Temple–Kato bounds from the top down for a linear rotor in an axial field

(a) A linear rotor has H = L² + V with V = (1/2) cos θ − cos²θ, in units of its rotational constant. E₀ < E₁ < … are its levels among functions of θ alone. Starting from a crude lower bound on E₂, enclose E₁ and then E₀.
(b) As in (a), with V = (1/2) cos θ − 2 cos²θ.

Bounds are rounded outwards (lower ones down, upper ones up), and energy variances are rounded up. Gaps and percentages come from the rounded numbers as printed.

(a) Here ∇²ψ = ψ″ + ψ′ cot θ, with weight sin θ. With c = cos θ ∈ [−1, 1], V = c/2 − c².

Without V, level n is n(n + 1). Since
  V + 3/2 = −c² + c/2 + 3/2 = (c + 1)(3/2 − c) ≥ 0
min–max gives E₂ ≥ 6 − 3/2 = 9/2.

Write η for a state's mean energy and σ² for its variance. For χ = 1/8 + c − c²/8, (H − 1)χ = c⁴/8 − 17c³/16 − c²/4 + 17c/16 + 1/8. Averaging over the normalized measure, ⟨cⁿ⁺²⟩/⟨cⁿ⟩ = (n + 1)/(n + 3) and odd moments vanish, so ⟨c²⟩ = 1/3, ⟨c⁴⟩ = 1/5, ⟨c⁶⟩ = 1/7 and ⟨c⁸⟩ = 1/9. Then
  ‖χ‖² = ⟨c⁴/64 − c³/4 + 31c²/32 + c/4 + 1/64⟩ = 1/320 + 31/96 + 1/64 = 41/120
  (χ, (H − 1)χ) = ⟨−c⁶/64 + 33c⁵/128 − 65c⁴/64 − 33c³/64 + 65c²/64 + 33c/128 + 1/64⟩ = −1/448 − 13/64 + 65/192 + 1/64 = 25/168
  ‖(H − 1)χ‖² = ⟨c⁸/64 − 17c⁷/64 + 273c⁶/256 + 51c⁵/64 − 277c⁴/128 − 51c³/64 + 273c²/256 + 17c/64 + 1/64⟩ = 1/576 + 39/256 − 277/640 + 91/256 + 1/64 = 133/1440
so η₁ = 1 + (25/168)/(41/120) = 412/287 and σ₁² = (133/1440)/(41/120) − (125/287)² < 0.0807. As (H − E₁)(H − 9/2) ≥ 0, E₁ ≥ 412/287 − 0.0807/(9/2 − 412/287) > 1.40920.

Now E₁ ≥ 7/5 serves in Temple's inequality for the lowest level. For ψ = 1 − 3c/10 + c²/5, Hψ = −c⁴/5 + 2c³/5 + c²/20 − c/10 − 2/5. With the same moments,
  ‖ψ‖² = ⟨c⁴/25 − 3c³/25 + 49c²/100 − 3c/5 + 1⟩ = 1/125 + 49/300 + 1 = 1757/1500
  (ψ, Hψ) = ⟨−c⁶/25 + 7c⁵/50 − 31c⁴/100 + 73c³/200 + c/50 − 2/5⟩ = −1/175 − 31/500 − 2/5 = −1637/3500
  ‖Hψ‖² = ⟨c⁸/25 − 4c⁷/25 + 7c⁶/50 + 2c⁵/25 + 33c⁴/400 − 33c³/100 − 3c²/100 + 2c/25 + 4/25⟩ = 1/225 + 1/50 + 33/2000 − 1/100 + 4/25 = 3437/18000
so η = (−1637/3500)/(1757/1500) = −4911/12299 and σ² = (3437/18000)/(1757/1500) − (4911/12299)² < 0.00358. Thus E₀ ≥ −4911/12299 − 0.00358/(7/5 + 4911/12299) > −0.40130.

Since E₀ ≤ −4911/12299, also (H + 4911/12299)(H − E₁) ≥ 0, and χ gives Kato's E₁ ≤ 412/287 + 0.0807/(412/287 + 4911/12299) < 1.47953.

So −0.40130 ≤ E₀ ≤ −0.39930, a gap of 0.18% of the zero-point energy (1.10). Numerically (uncertified) E₀ ≈ −0.399691. On the same scale the lower bound misses it by 0.15%, and the upper by 0.036%. The interval 1.40920 ≤ E₁ ≤ 1.47953, around the numerical 1.429043, is 3.8% of the numerical spacing.

(b) With c = cos θ ∈ [−1, 1], V = c/2 − 2c².

Without V, level n is n(n + 1). Since
  V + 5/2 = −2c² + c/2 + 5/2 = (c + 1)(5/2 − 2c) ≥ 0
min–max gives E₂ ≥ 6 − 5/2 = 7/2.

For χ = c, (H − 1)χ = −2c³ + c²/2 + c. Averaging over the normalized measure, ⟨cⁿ⁺²⟩/⟨cⁿ⟩ = (n + 1)/(n + 3) and odd moments vanish, so ⟨c²⟩ = 1/3, ⟨c⁴⟩ = 1/5 and ⟨c⁶⟩ = 1/7. Then
  ‖χ‖² = ⟨c²⟩ = 1/3
  (χ, (H − 1)χ) = ⟨−2c⁴ + c³/2 + c²⟩ = −2/5 + 1/3 = −1/15
  ‖(H − 1)χ‖² = ⟨4c⁶ − 2c⁵ − 15c⁴/4 + c³ + c²⟩ = 4/7 − 3/4 + 1/3 = 13/84
so η₁ = 1 + (−1/15)/(1/3) = 4/5 and σ₁² = (13/84)/(1/3) − (1/5)² = 297/700. As (H − E₁)(H − 7/2) ≥ 0, E₁ ≥ 4/5 − (297/700)/(7/2 − 4/5) = 9/14 > 0.6428.

Now E₁ ≥ 3/5 serves in Temple's inequality for the lowest level. For ψ = 1 − c/3 + c²/3, (H + 1)ψ = −2c⁴/3 + 5c³/6 + c²/6 − c/2 + 1/3. With ⟨c⁸⟩ = 1/9 as well,
  ‖ψ‖² = ⟨c⁴/9 − 2c³/9 + 7c²/9 − 2c/3 + 1⟩ = 1/45 + 7/27 + 1 = 173/135
  (ψ, (H + 1)ψ) = ⟨−2c⁶/9 + c⁵/2 − 8c⁴/9 + 11c³/18 + 4c²/9 − 11c/18 + 1/3⟩ = −2/63 − 8/45 + 4/27 + 1/3 = 257/945
  ‖(H + 1)ψ‖² = ⟨4c⁸/9 − 10c⁷/9 + 17c⁶/36 + 17c⁵/18 − 5c⁴/4 + 7c³/18 + 13c²/36 − c/3 + 1/9⟩ = 4/81 + 17/252 − 1/4 + 13/108 + 1/9 = 223/2268
so η = −1 + (257/945)/(173/135) = −954/1211 and σ² = (223/2268)/(173/135) − (257/1211)² < 0.0317. Thus E₀ ≥ −954/1211 − 0.0317/(3/5 + 954/1211) > −0.8107.

Since E₀ ≤ −954/1211, also (H + 954/1211)(H − E₁) ≥ 0, and χ gives Kato's E₁ ≤ 4/5 + (297/700)/(4/5 + 954/1211) = 3731/3496 < 1.0673.

So −0.8107 ≤ E₀ ≤ −0.7877, a gap of 1.3% of the zero-point energy (1.71). Numerically (uncertified) E₀ ≈ −0.79319. On the same scale the lower bound misses it by 1.0%, and the upper by 0.32%. The interval 0.6428 ≤ E₁ ≤ 1.0673, around the numerical 0.82328, is 26% of the numerical spacing. Note that η₁ ≈ 0.80000 lies below E₁, so it is no upper bound.